Young-diagram inequalities for the SU(4) bond-alternating chain

For each n ∈ ℤ, the sites aₙ and bₙ have four states (colours), P swaps two sites, and

H = Σₙ [2 P(aₙ, bₙ) − 3 P(bₙ, aₙ₊₁)].

Bound the ground-state energy per cell, e, in exact rationals.

Bounds and percentage ranges are rounded outwards (lower ends down, upper ends up). The gap and percentages come from the printed bounds.

Averaged over n, let x = ⟨P(aₙ, bₙ)⟩ and y = ⟨P(bₙ, aₙ₊₁)⟩, so that e = 2x − 3y. A block here is two groups of sites, with one coupling inside each and one between them. The sum P(A) of all swaps in a group equals Σ(column − row) over the boxes of its Young diagram, which has at most four rows and is written by row lengths. The swaps across are P(A; B) = P(A ∪ B) − P(A) − P(B), and α⊗β → γ gives the diagrams of A, B and A ∪ B. A block's lowest level is a linear inequality on the means, and a linear program combines these.

Single bonds give x ≥ −1 and y ≤ 1, so e ≥ −2 − 3 = −5. Such blocks of three, four, five or six gain nothing in x and y alone.

All two-group blocks of up to six among seven consecutive sites (ordered a₁, b₁, a₂, …), with 9 unknowns, stay at −5.

From above, take products of antisymmetrized blocks. A swap is −1 inside one, and between blocks its mean is the chance of equal colours. Periods of 1, 2, 3 and 4 cells were searched.
- Single sites, repeated every two cells: give colour 1 to a₁, b₂ and colour 2 to b₁, a₂. Then x = 0 and y = 1, so e ≤ −3.
- Pairs, repeated every cell: antisymmetrize a₁b₁ in colours {1, 2}. Then x = −1 and y = 1/2, so e ≤ −7/2 = −3.5.
- Up to four sites: nothing lower was found.

Numerically, weighted clusters of 8 sites certify e ≥ −4.218 (7 s), and a matrix-product state of bond dimension 32 certifies e ≤ −4.102 (2 s). The gap between the rational bounds −5 and −7/2 is 1.50, about 39% of the best upper bound's depth below the infinite-temperature energy of −0.25. By the numerical bounds, the rational lower bound's own error is 52 to 60% of that gap.

The matrix-product state has x = −0.794 and y = 0.838 (uncertified). Its excess over −5 is the sum of each inequality's slack times its multiplier:

inequality | slack | multiplier | product
x ≥ −1 | 0.206 | 2 | 0.412
y ≤ 1 | 0.162 | 3 | 0.486

These products, from the rounded means, add up to 0.898.